3-state Potts model on the fcc lattice, with J₁ and J₃

The infinite fcc lattice consists of the integer points (x, y, z) with x + y + z even, with metric R² = x² + y² + z². Each site has one of 3 colours s, and H = Σ J δ(sᵢ, sⱼ), counting each pair once, with couplings labelled by symmetry class.

class | R² | example | pairs per site
1 | 2 | (0,0,0) to (1,1,0) | 6
3 | 6 | (0,0,0) to (2,1,1) | 12

Bound the ground-state energy per site, E₀, for (J₁, J₃) = (4, −1), (3, 1), (3, −2) and (−5, 2).

With spatial averages P = ⟨δ(sᵢ, sⱼ)⟩, the energy per site is E = 6J₁P₁ + 12J₃P₃. An inequality that holds in every state of a small cluster can be averaged over all the cluster's symmetry images. That makes it a linear constraint on these moments in any configuration, periodic or not. Below, a, b, c, … are the values on a cluster's sites, in order, and brackets give the classes of their pairs. Each step adds a constraint that the last optimum violates, and minimizes E again. The steps were picked from a wider search, with the final certificate known.

For (4, −1), E = 24P₁ − 12P₃. Term by term, E ≥ −12 at the moments (P₁, P₃) = (0, 1).
On the triangle a (2,0,0), b (1,1,0), c (0,−1,1) [ab in class 1; ac, bc in 3], weights 1, 1, −1 give ⟨Σ N²⟩ = 3 + 2P₁ − 4P₃ ≥ 1, or L₁ = 1 + P₁ − 2P₃ ≥ 0. Here N is the total weight of the sites of one colour, and 3 integers with a given sum have the least Σ N² when as equal as possible. It was −1 at the last optimum; now linear programming gives E ≥ −6 at (0, 1/2).
On the regular tetrahedron a (0,0,0), b (1,1,0), c (1,0,1), d (0,1,1) [all pairs in class 1], unit weights give ⟨Σ N²⟩ = 4 + 12P₁ ≥ 4+1+1, or L₂ = −1 + 6P₁ ≥ 0. It was −1; now E ≥ −3 at (1/6, 7/12).
On the tetrahedron a (0,−1,−1), b (2,0,0), c (1,1,0), d (1,0,1) [bc, bd, cd in 1; ab, ac, ad in 3], weights −1, 1, 1, 1 give ⟨Σ N²⟩ = 4 + 6P₁ − 6P₃ ≥ 1+1, or L₃ = 1 + 3P₁ − 3P₃ ≥ 0. It was −1/4; now E ≥ −2 at (1/6, 1/2).
The certificate is E + 2 = 2L₂ + 4L₃, in which no term is negative. From above, a search of periodic cells suggests colour 1 where x − z ≡ 0 mod 3; colour 2 for 1; otherwise colour 3 (3-site cell). Per cell 3 of 18 and 18 of 36 pairs are alike, which matches the optimum, so E₀ = −2.
Relative to the ordering energy (a uniformly random configuration’s energy minus this one’s), 4 + 2 = 6, the gap went 167%, 67%, 17%, 0, and dropping one constraint reopens it to 33% (L₂) or 17% (L₃). For general couplings the multipliers are J₁ + 2J₃ on L₂ and −4J₃ on L₃. Varying J₃ alone, the proof holds for −2 ≤ J₃ ≤ 0. Below −2 the structure is beaten by colour 1 where 2x + z ≡ 0, 1 mod 4; otherwise colour 2 (4-site cell), with moments (1/3, 2/3). Above 0 it is beaten by colour 1 at (0,0,0); colour 2 at (1,0,1); otherwise colour 3, with periods (2,0,0), (0,2,0), (0,0,2) (4-site cell), with moments (1/6, 1/6).

For (3, 1), E = 18P₁ + 12P₃. With L₁ to L₃, E ≥ 3 at (1/6, 0).
On the sites of L₃, unit weights give ⟨Σ N²⟩ = 4 + 6P₁ + 6P₃ ≥ 4+1+1, or L₄ = −1 + 3P₁ + 3P₃ ≥ 0. It was −1/2; now E ≥ 5 at (1/6, 1/6).
The certificate is E − 5 = L₂ + 4L₄. Take colour 1 at (0,0,0); colour 2 at (1,0,1); otherwise colour 3, with periods (2,0,0), (0,2,0), (0,0,2) (4-site cell). Per cell 4 of 24 and 8 of 48 pairs are alike, which matches the optimum, so E₀ = 5.
Relative to the ordering energy, 10 − 5 = 5, the gap went 40%, 0, and dropping one constraint reopens it to 20% (L₂) or 40% (L₄). In this structure (1,1,0) and its periodic copies can each change at no cost, and no two share a term, so the residual entropy is at least (1/4) ln 3 per site.

For (3, −2), E = 18P₁ − 24P₃. With L₁ to L₄, E ≥ −10 at (1/3, 2/3).
The certificate is E + 10 = 6L₁ + 4L₃. Take colour 1 where 2x + z ≡ 0, 1 mod 4; otherwise colour 2 (4-site cell). Per cell 8 of 24 and 32 of 48 pairs are alike, which matches the optimum, so E₀ = −10.
Relative to the ordering energy, −2 + 10 = 8, dropping one constraint reopens the gap to 25% (L₁) or 13% (L₃). As P₃ = 2/3 − L₁ + (1/3)L₃, any configuration within ε of E₀ has 2/3 − (1/6)ε ≤ P₃ ≤ 2/3 + (1/12)ε.

For (−5, 2), E = −30P₁ + 24P₃. With L₁ to L₄, E ≥ −30 at (1, 0).
On (0,0,0), (1,1,0), (−1,0,1) [ab, ac in 1; bc in 3], weights −1, 1, 1 give ⟨Σ N²⟩ = 3 − 4P₁ + 2P₃ ≥ 1, or L₅ = 1 − 2P₁ + P₃ ≥ 0. It was −1; now E ≥ −15 at (1/2, 0).
On the centred triangle a (0,1,−1), b (−1,−1,0), c (0,0,0), d (1,0,1) [ac, bc, cd in 1; ab, ad, bd in 3], weights 1, 1, −1, 1 give ⟨Σ N²⟩ = 4 − 6P₁ + 6P₃ ≥ 1+1, or L₆ = 1 − 3P₁ + 3P₃ ≥ 0. It was −1/2; now E ≥ −12 at (2/3, 1/3).
The certificate is E + 12 = 6L₅ + 6L₆. Take colour 1 where z ≡ 0, 1 mod 4; otherwise colour 2 (4-site cell). Per cell 16 of 24 and 16 of 48 pairs are alike, which matches the optimum, so E₀ = −12.
Relative to the ordering energy, −2 + 12 = 10, the gap went 180%, 30%, 0, and dropping one constraint reopens it to 20% (L₅) or 30% (L₆). For general couplings the multipliers are −6J₁ − 12J₃ on L₅ and 2J₁ + 8J₃ on L₆. Varying J₃ alone, the proof holds for 5/4 ≤ J₃ ≤ 5/2. Below 5/4 the structure is beaten by colour 1 everywhere, with moments (1, 1). Above 5/2 it is beaten by colour 1 where z ≡ 0 mod 3; colour 2 for 1; otherwise colour 3 (3-site cell), with moments (1/3, 0).

The searches whose results were kept took 0.5 s.